N-representability conditions along a potential curve: starting from 6 electrons in 5 orbitals of the molecule C=C(S)OC with its C2–S bond stretched to 2.05 Å

We compare three geometries.
A. The molecule C₃H₆OS (SMILES C=C(S)OC, with its heavy atoms numbered from the left), with its C2–S bond stretched from 1.77 to 2.05 Å. Bond lengths in Å: S–H8 1.33.
B. The molecule C₃H₆OS, with its C2–S bond stretched from 1.77 to 2.95 Å. Bond lengths in Å: S–H8 1.33.
C. The molecule C₃H₆OS, with its C2–S bond stretched from 1.77 to 4.35 Å. Bond lengths in Å: S–H8 1.33.

We keep 6 electrons in 5 localized RHF/6-31G orbitals, and freeze the other 42. Filled in the mean field: 1 = σ(S–H8), 2 = p(S), 3 = σ(C2–S). Empty: 4 = σ*(C2–S), 5 = σ*(S–H8).

H = Σ h_pq E_pq + ½ Σ (pq|rs)(E_pq E_rs − δ_qr E_ps), where E_pq = a_p†a_q + b_p†b_q, and a and b annihilate up and down electrons. Our bounds are for this finite model, defined by these rounded integrals, with h_pq = h_qp, (pq|rs) = (qp|rs) = (rs|pq) and all others zero. Repulsion integrals under 10 were replaced by their mean field. All energies are in millihartree. H leaves out the nuclear repulsion and the frozen electrons' energy, which change with the geometry, so only the gaps can be compared between geometries. Each integral is given at A/B/C.
h11 = −2748/−2648/−2584, h22 = −2302/−2199/−2132, h33 = −2513/−1966/−1731, h44 = −1951/−1646/−1310, h55 = −1954/−1875/−1821, h13 = −147/−46/−12, h14 = 48/22/0, h15 = −177/−154/−148, h34 = 221/350/463, h35 = −47/−21/0, h45 = 24/1/2
(11|11) = 609/605/604, (11|22) = 392/390/388, (11|33) = 339/302/286, (11|44) = 330/268/208, (11|55) = 545/542/541, (22|22) = 463/465/462, (22|33) = 363/319/301, (22|44) = 351/282/218, (22|55) = 376/377/377, (33|33) = 534/381/314, (33|44) = 490/381/309, (33|55) = 327/293/279, (44|44) = 491/435/402, (44|55) = 319/261/204, (55|55) = 535/532/529
(12|12) = 28/27/26, (13|13) = 15/14/16, (14|14) = 15/12/0, (15|15) = 140/141/141, (23|23) = 21/16/16, (24|24) = 16/11/0, (25|25) = 19/19/19, (34|34) = 139/146/157, (35|35) = 13/10/11, (45|45) = 13/0/0
(11|13) = 11/0/0, (11|15) = −47/−50/−52, (11|34) = −72/−94/−114, (11|35) = 24/11/0, (11|45) = −10/0/0, (22|13) = 10/0/0, (22|15) = 72/72/72, (22|34) = −78/−101/−122, (33|13) = 23/11/0, (33|14) = −24/−11/0, (33|15) = 55/45/44, (33|34) = 47/14/−14, (33|45) = −13/0/0, (44|13) = 13/0/0, (44|14) = −16/−10/0, (44|15) = 55/38/26, (44|34) = 62/81/103, (55|15) = −64/−63/−61, (55|34) = −68/−89/−109, (55|35) = 17/0/0
(12|25) = 20/20/19, (13|14) = −14/−13/−11, (13|35) = 11/10/11, (13|45) = −11/0/0, (14|35) = −10/0/0, (14|45) = 12/0/0, (15|34) = −26/−28/−29, (23|24) = −16/−13/−11, (35|45) = −12/0/0

We want one set of conditions that bounds the energy E of the lowest singlet well at all three geometries. Which are needed where? The variational 2-RDM (two-electron reduced density matrix) lower bound, or bootstrap, is a semidefinite program. Its unknowns are the one- and two-body moments (expectation values), and it minimizes ⟨H⟩ under conditions that the true state meets. The moments that it finds, the minimizer, need not be those of any state. They can be taken real, and averaged over spin rotations and the changes of orbitals' signs that leave H unchanged. We start with the sum rules ⟨N⟩ = 6, ⟨E_pq N⟩ = 6⟨E_pq⟩ and ⟨S²⟩ = 0, and with ⟨O†O⟩ ≥ 0 for every O that removes two electrons (the P condition), adds two (Q) or moves one (G). At each step we try further conditions, going on to larger ones, up to a limit, if none gains much. We shortlist them by their results, and from that list keep the cheapest that lowers the largest gap at least three quarters as much as the best.

For orbital 1, say, α1 = a1†a1, β1 = b1†b1, α1′ = 1 − α1, n1 = E11, m1 = 2 − n1, S1 is its spin, and z1, s1 and d1 project on zero, single and double occupation. Numbers are computed in floating point unless they are called proved. Proved bounds are rounded outwards. Unproved energies and gains can be off by 1 in their last digit, as we round them so that they add up. Working uses the printed numbers, an expectation value given without working uses the unrounded moments, and a 0 may be a small number rounded.

The upper bounds come from trial states. Their main configurations are given as the number of electrons in each orbital, with their weights rounded down.
At A, the lowest singlet eigenvector is at −9306.776, with 22200 97.0%, 22020 1.8%, 02202 0.92%, 12111 0.10%, 20220 0.02%, 12120 0.02%.
At B, the lowest singlet eigenvector is at −8308.463, with 22200 88.7%, 22020 9.4%, 02202 0.84%, 22110 0.62%, 02022 0.09%, 12120 0.07%.
At C, the lowest singlet eigenvector is at −7817.033, with 22200 79.1%, 22020 16.1%, 22110 3.6%, 02202 0.75%, 02022 0.16%, 12111 0.05%.

Step 1. P, Q and G leave gaps of 1.263, 0.676 and 0.647.

We look at A. We show a few of the moments, rounded, in units of 10⁻⁴. We mostly pick ones that differ a lot from the trial state's, or that a test below depends on.
moment | meaning | trial state | minimizer
m1m3 | holes in σ(S–H8) times holes in σ(C2–S) | 21 | 57
m1n4 | holes in σ(S–H8) times electrons in σ*(C2–S) | 26 | 63
m3n5 | holes in σ(C2–S) times electrons in σ*(S–H8) | 22 | 58
n4n5 | electrons in σ*(C2–S) times electrons in σ*(S–H8) | 18 | 67
E51² | a pair from σ(S–H8) to σ*(S–H8) | −1932 | −1984
E31E54 | electrons from σ(S–H8) to σ(C2–S) and from σ*(C2–S) to σ*(S–H8) | 144 | 203
E41E53 | electrons from σ(S–H8) to σ*(C2–S) and from σ(C2–S) to σ*(S–H8) | 169 | 377
Against the trial state, the minimizer changes the terms of H that move no electrons by +1.28. Among the others, it saves most on moving a pair from σ(S–H8) to σ*(S–H8) (−0.73), then two electrons from σ(S–H8) and σ(C2–S) to σ*(C2–S) and σ*(S–H8) (−0.55), then a pair from σ(C2–S) to σ*(C2–S) (−0.52).
With K = n4 + n5 electrons excited, ⟨K(K − 1)⟩/⟨K⟩ would be 1 for double excitations alone. It is 1.02 in the trial state and 1.19 in the minimizer, whose excitations come in larger bunches.

To find the numbered tests, we scan thousands of simple inequalities at the minimizer, and pick a few that it breaks, favouring short ones with a large estimated gain.

Erdahl's T1 condition is ⟨O†O + OO†⟩ ≥ 0 for any sum O of products of three annihilators. The three-body terms cancel.
(1) This tests the amplitude for moving two electrons from σ(S–H8) and σ*(C2–S) to σ(C2–S) and σ*(S–H8) with the T1 operators u = a3a4b5, v = a1a5b5 and w = a1a4b4, writing (u,v) for ⟨u†v + vu†⟩.
(u,u) = ⟨α3α4β5 + α3′α4′β5′⟩ = ⟨α3′ − α3′α4 − α3′β5 + α4β5⟩ = 195 − 194 − 15 + 18 = 4
(v,v) = ⟨α1α5β5 + α1′α5′β5′⟩ = ⟨α1′ − α1′α5 − α1′β5 + α5β5⟩ = 106 − 105 − 104 + 106 = 3
(w,w) = ⟨α1α4β4 + α1′α4′β4′⟩ = ⟨α1′ − α1′α4 − α1′β4 + α4β4⟩ = 106 − 16 − 16 + 197 = 271
(u,v) = ⟨a1†a5†a4a3⟩ = 1
(u,w) = ⟨a3†b5†b4a1⟩ = 49
(v,w) = ⟨a5†b5†b4a4⟩ = 37
For O = 4u + 3v − w, (O,O) = 16(4) + 9(3) + 271 + 24(1) − 8(49) − 6(37) = −228, which is impossible. The trial state gives 69.

We look at B.
moment | meaning | trial state | minimizer
m1n5 | holes in σ(S–H8) times electrons in σ*(S–H8) | 387 | 410
m3n5 | holes in σ(C2–S) times electrons in σ*(S–H8) | 49 | 86
n4n5 | electrons in σ*(C2–S) times electrons in σ*(S–H8) | 47 | 93
E31² | a pair from σ(S–H8) to σ(C2–S) | 52 | 176
E41E53 | electrons from σ(S–H8) to σ*(C2–S) and from σ(C2–S) to σ*(S–H8) | −234 | −88
Against the trial state, the minimizer changes the terms of H that move no electrons by +0.88. Among the others, it saves most on moving two electrons from σ(S–H8) and σ(C2–S) to σ*(C2–S) and σ*(S–H8) (−0.77), then an electron from σ(C2–S) to σ*(C2–S) (−0.37), then a pair from σ(S–H8) to σ*(C2–S) (−0.36).

(2) This tests the amplitude for moving a pair from σ(S–H8) to σ(C2–S) with the T1 operators u = a1b1a5, v = a2b2a5 and w = a3b3a5.
(u,u) = ⟨α1β1α5 + α1′β1′α5′⟩ = ⟨α5 + α1′β1′ − α1′α5 − β1′α5⟩ = 106 + 100 − 104 − 101 = 1
(v,v) = ⟨α2β2α5 + α2′β2′α5′⟩ = ⟨α5 + α2′β2′ − α2′α5 − β2′α5⟩ = 106 + 7 − 4 − 4 = 105
(w,w) = ⟨α3β3α5 + α3′β3′α5′⟩ = ⟨α5 + α3′β3′ − α3′α5 − β3′α5⟩ = 106 + 952 − 22 − 21 = 1015
(u,v) = ⟨a2†b2†b1a1⟩ = 24
(u,w) = ⟨a3†b3†b1a1⟩ = 88
(v,w) = ⟨a3†b3†b2a2⟩ = 58
For O = 19u − 3v − w, (O,O) = 361(1) + 9(105) + 1015 − 114(24) − 38(88) + 6(58) = −3411, which is impossible. The trial state gives 555.

We look at C. The unit is now 10⁻⁵.
moment | meaning | trial state | minimizer
d5 | σ*(S–H8) doubly occupied | 987 | 1045
n4n5 | electrons in σ*(C2–S) times electrons in σ*(S–H8) | 804 | 1249
S1·S4 | spin correlation of σ(S–H8) and σ*(C2–S) | 2 | −78
S3·S5 | spin correlation of σ(C2–S) and σ*(S–H8) | 7 | −16
E41E53 | electrons from σ(S–H8) to σ*(C2–S) and from σ(C2–S) to σ*(S–H8) | −1485 | 3068
Against the trial state, the minimizer changes the terms of H that move no electrons by +0.70. Among the others, it saves most on moving two electrons from σ(S–H8) and σ(C2–S) to σ*(C2–S) and σ*(S–H8) (−1.16).

(3) W = 3 S1·S5 + S3·S5 vanishes unless σ*(S–H8) has an unpaired electron. If only orbital 1 has one too, W ≥ −9/4, and if only 3 has, W ≥ −¾. If both have, W is 1 in the quartet and −1 ± ½√7 in the doublets. So, rounding down, W ≥ −(19/8) s5.
⟨(19/8) s5 + 3 S1·S5 + S3·S5⟩ = (19/8)(43) + 3(−48) + (−16) ≈ −58, which is impossible. The trial state gives 21.7. Mixing in 58/79.7 ≈ 73% of the trial state would repair it, so alone it can close at most that much of the gap.

T2 is like T1, but for products of a creator followed by two annihilators. T2′ extends T2 by letting each of its two squares add its own single annihilators, on any of the same orbitals, to O. Braces limit O to some orbitals. Three sets in braces give the orbitals for each of O's three factors. Doublet or quartet limits O to that spin.
A condition's cost is its number of Lagrange multipliers: one for an equation or inequality, and r(r + 1)/2 for each spin block with r rows, which makes 1000 for P, Q and G. Its gain is the rise in the bound when we add it and solve again.
To search for good orbitals for a type of condition, we estimate the gains of many choices at one geometry, solve with up to three of the most promising, and list the best at that geometry. Other candidates may just take the orbitals of a numbered test. In all we solve with 24 conditions, and list 12.
condition | cost | gain at A | gain at B | gain at C | largest gap
(3) alone | 1 | 0.000 | 0.008 | 0.032 | 1.263
(1) with any coefficients | 6 | 0.266 | 0.005 | 0.068 | 0.997
T1 on {1,2,5} | 37 | 0.070 | 0.073 | 0.129 | 1.193
T1 on {1,3}{4,5}{4,5} | 39 | 0.468 | 0.100 | 0.158 | 0.795
quartet T2 on {1,4,5} | 45 | 0.048 | 0.138 | 0.223 | 1.215
T1 on {5}{1,2,3}{1,2,3} | 51 | 0.139 | 0.198 | 0.140 | 1.124
(3) for every choice of orbitals | 60 | 0.006 | 0.014 | 0.037 | 1.257
quartet T2 on {1,3}†{1,4,5}{3,4,5} | 78 | 0.577 | 0.167 | 0.172 | 0.686
(1) for every choice of orbitals | 120 | 0.314 | 0.000 | 0.000 | 0.949
(2) for every choice of orbitals | 120 | 0.165 | 0.183 | 0.000 | 1.098
T2′ on {1}†{1,5}{3,4} | 146 | 0.292 | 0.044 | 0.109 | 0.971
T2′ on {1,5}†{5}{3,4} | 146 | 0.495 | 0.077 | 0.193 | 0.768
We keep T1 on {1,3}{4,5}{4,5}, and the gaps become 0.795, 0.576 and 0.489.

Step 2. The largest gap is at A.
moment | meaning | trial state | minimizer
d5 | σ*(S–H8) doubly occupied | 983 | 1020
m2n4 | holes in p(S) times electrons in σ*(C2–S) | 107 | 530
n4n5 | electrons in σ*(C2–S) times electrons in σ*(S–H8) | 182 | 921
E21² | a pair from σ(S–H8) to p(S) | 324 | 535
E51E43 | electrons from σ(S–H8) to σ*(S–H8) and from σ(C2–S) to σ*(C2–S) | 4489 | 5561
⟨K(K − 1)⟩/⟨K⟩ is 1.25, against 1.02 in the trial state.

(4) X = α4 + α5 − β5 takes integer values, so X(X − 1) ≥ 0.
⟨½X(X − 1)⟩ = ⟨β5 + α4α5 − α4β5 − α5β5⟩ = 1083 + 196 − 264 − 1020 = −5, which is impossible. The trial state gives 4.5. So alone it can close at most 5/9.5 ≈ 53% of the gap.

(5) This tests the amplitude for moving a pair from σ(S–H8) to p(S) with the T1 operators u = a1b1a5, v = a1a5b5 and w = a2b2a5.
(u,u) = ⟨α1β1α5 + α1′β1′α5′⟩ = ⟨α5 + α1′β1′ − α1′α5 − β1′α5⟩ = 1083 + 962 − 1009 − 988 = 48
(v,v) = ⟨α1α5β5 + α1′α5′β5′⟩ = ⟨α1′ − α1′α5 − α1′β5 + α5β5⟩ = 1030 − 1009 − 988 + 1020 = 53
(w,w) = ⟨α2β2α5 + α2′β2′α5′⟩ = ⟨α5 + α2′β2′ − α2′α5 − β2′α5⟩ = 1083 + 140 − 120 − 124 = 979
(u,v) = ⟨b5†b1α1′ − b5†b1α5⟩ = −1 − 17 = −18
(u,w) = ⟨a2†b2†b1a1⟩ = 268
(v,w) = ⟨−a1†b5†b2a2⟩ = 6
For O = 4u + v − w, (O,O) = 16(48) + 53 + 979 + 8(−18) − 8(268) − 2(6) = −500, which is impossible. The trial state gives 354.

We can ask that a few orbitals have a positive reduced density matrix, with only the electron numbers and spins that the other orbitals can complete. Its higher moments are new unknowns, shared with any other condition on those orbitals.
We solve with 20 conditions, and list 10.
condition | cost | gain at A | gain at B | gain at C | largest gap
(4) alone | 1 | 0.003 | 0.000 | 0.000 | 0.792
density matrix of {4,5} | 15 | 0.003 | 0.000 | 0.000 | 0.792
T1 on {5}{1,2}{1,2,5} | 22 | 0.032 | 0.063 | 0.087 | 0.763
T1 on {1,2,5} | 37 | 0.075 | 0.069 | 0.098 | 0.720
quartet T2 on {1,4,5}†{1,5}{3,5} | 45 | 0.173 | 0.032 | 0.060 | 0.622
quartet T2 on {3,4,5} | 45 | 0.111 | 0.024 | 0.006 | 0.684
quartet T2 on {1,4,5} | 45 | 0.095 | 0.065 | 0.092 | 0.700
density matrix of {1,2,5} | 91 | 0.092 | 0.099 | 0.119 | 0.703
T2′ on {5}†{1,3}{4,5} | 146 | 0.096 | 0.007 | 0.012 | 0.699
T1 on {1,5}{1,3,4}{1,4,5} | 146 | 0.190 | 0.105 | 0.098 | 0.605
We keep quartet T2 on {1,4,5}†{1,5}{3,5}, and the gaps become 0.622, 0.544 and 0.429.

Step 3. The largest gap is at A.
moment | meaning | trial state | minimizer
m2 | holes in p(S) | 100 | 264
z2 | p(S) empty | 50 | 125
m3n4 | holes in σ(C2–S) times electrons in σ*(C2–S) | 7463 | 7648
n4n5 | electrons in σ*(C2–S) times electrons in σ*(S–H8) | 182 | 727
E41E53 | electrons from σ(S–H8) to σ*(C2–S) and from σ(C2–S) to σ*(S–H8) | 1691 | 2553
⟨K(K − 1)⟩/⟨K⟩ is 1.19, against 1.02 in the trial state.

(6) This tests the amplitude for moving a pair from p(S) to σ(C2–S) with the T1 operators u = a3b3a4, v = a3a4b4 and w = a2b2a4.
(u,u) = ⟨α3β3α4 + α3′β3′α4′⟩ = ⟨α4 + α3′β3′ − α3′α4 − β3′α4⟩ = 2009 + 1866 − 1921 − 1902 = 52
(v,v) = ⟨α3α4β4 + α3′α4′β4′⟩ = ⟨α3′ − α3′α4 − α3′β4 + α4β4⟩ = 1937 − 1921 − 1902 + 1948 = 62
(w,w) = ⟨α2β2α4 + α2′β2′α4′⟩ = ⟨α4 + α2′β2′ − α2′α4 − β2′α4⟩ = 2009 + 125 − 101 − 108 = 1925
(u,v) = ⟨b4†b3α3′ − b4†b3α4⟩ = −85 − (−111) = 26
(u,w) = ⟨a3†b3†b2a2⟩ = 349
(v,w) = ⟨−a3†b4†b2a2⟩ = −17
For O = 6u − 2v − w, (O,O) = 36(52) + 4(62) + 1925 − 24(26) − 12(349) + 4(−17) = −835, which is impossible. The trial state gives 671.

(7) The spin of p(S) can't pair fully with σ(S–H8) and σ*(S–H8) at once. They have spin j ≤ 1, and its product with a spin ½ is at least −(j + 1)/2. So S2·(S1 + S5) ≥ −s2.
⟨s2 + S1·S2 + S2·S5⟩ = 14 + (−15) + (−12) = −13, which is impossible. The trial state gives 0.

We solve with 20 conditions, and list 12.
condition | cost | gain at A | gain at B | gain at C | largest gap
(6) with any coefficients | 6 | 0.015 | 0.008 | 0.017 | 0.607
T1 on {4}{2,3}{2,3,4} | 22 | 0.015 | 0.008 | 0.017 | 0.607
T2′ on {4,5}†{4}{5} | 39 | 0.002 | 0.000 | 0.000 | 0.620
quartet T2 on {1,4,5}†{3,5}{4,5} | 45 | 0.077 | 0.026 | 0.011 | 0.545
quartet T2 on {3,4,5} | 45 | 0.060 | 0.026 | 0.007 | 0.562
quartet T2 on {1,3,4} | 45 | 0.023 | 0.050 | 0.027 | 0.599
density matrix of {1,2,5} | 91 | 0.044 | 0.074 | 0.077 | 0.578
T1 on {1,4,5}{1,4,5}{3,4,5} | 163 | 0.122 | 0.123 | 0.094 | 0.500
T1 on {1,2,3,4} | 220 | 0.184 | 0.150 | 0.058 | 0.438
T1 on {2,3}{2,4}{1,3,4,5} | 281 | 0.079 | 0.029 | 0.026 | 0.543
T2′ on {4,5}†{1,3}{4,5} | 336 | 0.179 | 0.034 | 0.019 | 0.510
T2 on {3,4,5}†{1,3}{4,5} | 378 | 0.229 | 0.105 | 0.058 | 0.439
We keep T1 on {1,2,3,4}, and the gaps become 0.438, 0.394 and 0.371.

Step 4. The largest gap is at A.
moment | meaning | trial state | minimizer
d4 | σ*(C2–S) doubly occupied | 1883 | 1933
m1n4 | holes in σ(S–H8) times electrons in σ*(C2–S) | 256 | 599
m1n5 | holes in σ(S–H8) times electrons in σ*(S–H8) | 3903 | 3990
n4n5 | electrons in σ*(C2–S) times electrons in σ*(S–H8) | 182 | 684
E51E43 | electrons from σ(S–H8) to σ*(S–H8) and from σ(C2–S) to σ*(C2–S) | 4489 | 5350
⟨K(K − 1)⟩/⟨K⟩ is 1.18, against 1.02 in the trial state.

(8) This tests the amplitude for moving a pair from σ(S–H8) to p(S) with the T1 operators u = a1b1a5, v = a1a3b4 and w = a2b2a5.
(u,u) = ⟨α1β1α5 + α1′β1′α5′⟩ = ⟨α5 + α1′β1′ − α1′α5 − β1′α5⟩ = 1074 + 955 − 1006 − 989 = 34
(v,v) = ⟨α1α3β4 + α1′α3′β4′⟩ = ⟨β4 + α1′α3′ − α1′β4 − α3′β4⟩ = 1992 + 83 − 160 − 1884 = 31
(w,w) = ⟨α2β2α5 + α2′β2′α5′⟩ = ⟨α5 + α2′β2′ − α2′α5 − β2′α5⟩ = 1074 + 93 − 88 − 79 = 1000
(u,v) = ⟨−a5†b1†b4a3⟩ = −18
(u,w) = ⟨a2†b2†b1a1⟩ = 226
(v,w) = 0
For O = 5u + 2v − w, (O,O) = 25(34) + 4(31) + 1000 + 20(−18) − 10(226) − 4(0) = −646, which is impossible. The trial state gives 296.

(9) W = 2 S4·S5 + S3·S4 vanishes unless σ*(C2–S) has an unpaired electron. If only orbital 5 has one too, W ≥ −3/2, and if only 3 has, W ≥ −¾. If both have, W is ¾ in the quartet and −¾ ± ½√3 in the doublets. So, rounding down, W ≥ −(13/8) s4.
⟨(13/8) s4 + 2 S4·S5 + S3·S4⟩ = (13/8)(119) + 2(−90) + (−37) ≈ −23.6, which is impossible. The trial state gives 10.5.

We solve with 12 conditions, and list 8.
condition | cost | gain at A | gain at B | gain at C | largest gap
(8) with any coefficients | 6 | 0.030 | 0.042 | 0.039 | 0.408
quartet T2 on {1,4,5} | 45 | 0.042 | 0.024 | 0.016 | 0.396
quartet T2 on {3,4,5}†{1,5}{4,5} | 45 | 0.078 | 0.034 | 0.020 | 0.360
density matrix of {3,4,5} | 91 | 0.070 | 0.032 | 0.037 | 0.368
T1 on {1,3}{4,5}{1,4,5} | 115 | 0.041 | 0.031 | 0.027 | 0.397
T1 on {1,3,4,5} | 220 | 0.131 | 0.108 | 0.128 | 0.307
density matrices of {1,2,5}, {1,3,4} and {1,4,5} | 273 | 0.220 | 0.142 | 0.128 | 0.252
quartet T2 on {1,3,4,5} | 300 | 0.365 | 0.271 | 0.250 | 0.123
We keep quartet T2 on {1,3,4,5}, and the gaps become 0.073, 0.123 and 0.121.

The non-parallelity error, the largest gap less the smallest, has gone from 0.616 to 0.050. For comparison, P, Q and G would leave 0.136, 0.125 and 0.144 with all of T1 at a cost of 875, or 0.001, 0.002 and 0.006 with all of T2′ at a cost of 10455.

For the conditions that we kept, the Lagrange multipliers write H as a constant plus terms with nonnegative expectation values (a sum-of-squares certificate, too long to print). Rounding them and the trial states, checking in exact arithmetic and rounding the result outwards proves −9306.849 ≤ E(A) ≤ −9306.775, −8308.586 ≤ E(B) ≤ −8308.462 and −7817.155 ≤ E(C) ≤ −7817.032.
Evaluating the certificate in the trial state shows where the remaining gap at B is, rounded so as to add up: 0.010 in P, 0.046 in Q, 0.034 in G, 0.017 in T1 on {1,2,3,4} and 0.016 in quartet T2 on {1,3,4,5}. The other conditions have under 0.001 each.